The electric field gradient at Be in FBeCl from energy bounds alone

FBeCl is linear, in the order F–Be–Cl along z. It has F–Be = 1.39 Å and Be–Cl = 1.81 Å. Ĥ is the Coulomb Hamiltonian of 10 electrons (20 more are frozen) in 8 orbitals: 2π⁴ 9σ² 3π⁴ of Hartree–Fock (RHF) in cc-pVDZ, and the span of their 3 most occupied MP2 natural virtuals. Its rounded integrals define a finite-basis problem, not the continuum one. Energies are in mEh, with totals counted from E(RHF) = −573.744 Eh. The Fock levels are 2π −641 (94% on F), 9σ −555 (89% on Cl), 3π −482 (94% on Cl), 4π 550 and 10σ 577. Percentages are uncertified weights of orbitals on atoms and, below, of vectors in excitations i → a of the RHF determinant (only the largest are listed).

ψ is the lowest of 326 ¹A₁ states (in C₂v), and A is the electric field gradient at Be, Σq(3z² − r²)/r⁵ over all other charges q, about that nucleus (in a.u.). Operators are projected on these states. Enclose ⟨A⟩ in ψ from the concavity of the lowest energy of Ĥ + λA, using a sharp floor under the second level and these trial states, found anew at each λ in fixed orbitals: Ritz vectors in the Hartree–Fock determinant's Krylov spaces. Bounds are rounded outwards. Widths are taken from the printed bounds; other table entries, intermediate steps and diagnostics use unrounded values.

As exceptions, the worked example's bounds on ⟨A⟩, its δ, each λ* and ratios quoted in the text come from the printed numbers. The Ritz bound U is rounded up, and Temple's L down.

Shell by shell, RHF gives 0.45654 (nuclei and frozen electrons) − 4×0.07311 (2π) − 2×0.09307 (9σ) − 4×0.02803 (3π) ≈ −0.1342. A's spectrum lies between A₋ = −0.433 and A₊ = 0.4. With ψ as a trial state, the lowest ¹A₁ level of Ĥ + λ(A + 0.13) obeys E₀(λ) ≤ E₀(0) + λ(⟨A⟩ + 0.13). So ⟨A⟩ is enclosed by a Ritz bound U ≥ E₀(0) and Temple's L = E − σ²/(β − E) ≤ E₀(±λ), where E and σ are a trial state's mean energy and spread. β is the second level (at λ = 0, 98% 3π → 4π) rounded down, and is proved by an untimed Cholesky factorization after lifting the lowest state. λ is in mEh per a.u.

Krylov 4 (4 functions) has U = −41.998. At λ = 100, L = −42.4195 − 11.022²/(664 + 42.4195) ≈ −42.592, so ⟨A⟩ ≥ −0.13 + (−42.592 + 41.998)/100 ≈ −0.1360. At λ = −100, L = −41.9635 − 15.066²/(654 + 41.9635) ≈ −42.290, so ⟨A⟩ ≤ −0.13 + (−41.998 + 42.290)/100 ≈ −0.1270.
λ | E | σ | β | L | ⟨A⟩
−500 | −45.936 | 35.9 | 629 | −47.842 | ≤ −0.1183
−200 | −42.327 | 20.2 | 648 | −42.922 | ≤ −0.1253
−100 | −41.963 | 15.1 | 654 | −42.290 | ≤ −0.1270
−50 | −41.932 | 13.0 | 657 | −42.176 | ≤ −0.1264
−20 | −41.960 | 12.1 | 659 | −42.169 | ≤ −0.1214
0 | −41.998 | 11.6 | 660 | −42.190 | –
20 | −42.052 | 11.2 | 661 | −42.231 | ≥ −0.1417
50 | −42.161 | 10.9 | 662 | −42.330 | ≥ −0.1367
100 | −42.420 | 11.0 | 664 | −42.592 | ≥ −0.1360
200 | −43.225 | 13.7 | 669 | −43.488 | ≥ −0.1375
500 | −48.081 | 31.3 | 680 | −49.428 | ≥ −0.1449

Summed over excited states, the uncertified curvature −E₀″(0) is χ = 2×0.0969²/734 (54% 3π → 4π) + 2×0.0770²/973 (52% 9σ → 10σ) + 2×0.0504²/1003 (92% 2π → 4π) + … ≈ 4.33×10⁻⁵. If the uncertainty δ = U − L(0) = 0.192 and χ stayed constant, ±λ would give a width of 2δ/λ + χλ, which is least, 0.0082, at λ* = √(0.384/(4.33×10⁻⁵)) ≈ 94. Of the actual 0.0090, rounding aside, about 49% comes from curvature, 39% from the errors of L and the rest from the error of U. Upper bounds E cannot replace L: doing so at λ = ±10 would claim [−0.13249, −0.13210], and miss the true −0.13194.

For each trial space, trying round λ in a range set by λ*, the excitation gap and A's spread, and with the width in units of 0.00225, the distance from RHF's −0.13419 to the uncertified true −0.13194:
trial | dimension | ms each | δ | λ* | best λ tried | lower | upper | width
RHF | 1 | <0.1 | 120 | 2400 | ±2000 | −0.27 | 0.04 | 140
Krylov 2 | 2 | 0.2 | 6.6 | 550 | ±500 | −0.158 | −0.105 | 24
Krylov 4 | 4 | 0.3 | 0.19 | 94 | ±100 | −0.1360 | −0.1270 | 4.0
Krylov 6 | 6 | 0.5 | 0.025 | 34 | ±50 | −0.1335 | −0.1301 | 1.5
Krylov 8 | 8 | 0.7 | 0.0021 | 9.8 | ±10 | −0.13235 | −0.13149 | 0.38

From Krylov 4 to Krylov 8, δ shrinks 90-fold and the width 10-fold. The RHF value, −0.134193, is first excluded by Krylov 6, and Krylov 8 proves that correlation in this space raises ⟨A⟩ by 0.00184 to 0.00271 a.u. ⟨A⟩ is negative, as Krylov 2 is the first to prove. Of the uncertified shift, 0.00225, changes of occupation (chiefly 2π −0.003, 9σ −0.021, 3π −0.021, 4π +0.026 and 10σ +0.018) supply 0.00040. The other 0.00185 is off-diagonal, A_pq times the density matrix, with its largest terms from 2π–4π (4×0.0324×0.00843 ≈ 0.0011) and 9σ–10σ (2×0.0864×0.00370 ≈ 0.00064).

Varying Be–Cl, with new orbitals but λ kept near its best value above, Krylov 8 gives:
Be–Cl | RHF value | β − U | δ | λ | lower | upper
1.60 Å | −0.1077 | 687 | 0.0017 | ±10 | −0.10559 | −0.10465
1.81 Å | −0.1342 | 702 | 0.0021 | ±10 | −0.13235 | −0.13149
2.10 Å | −0.1347 | 657 | 0.0020 | ±10 | −0.13375 | −0.13302
2.40 Å | −0.1254 | 533 | 0.011 | ±20 | −0.1264 | −0.1247
2.90 Å | −0.1083 | 346 | 0.47 | ±50 | −0.124 | −0.103

So ⟨A⟩ is lower at 2.10 Å than at any other value shown.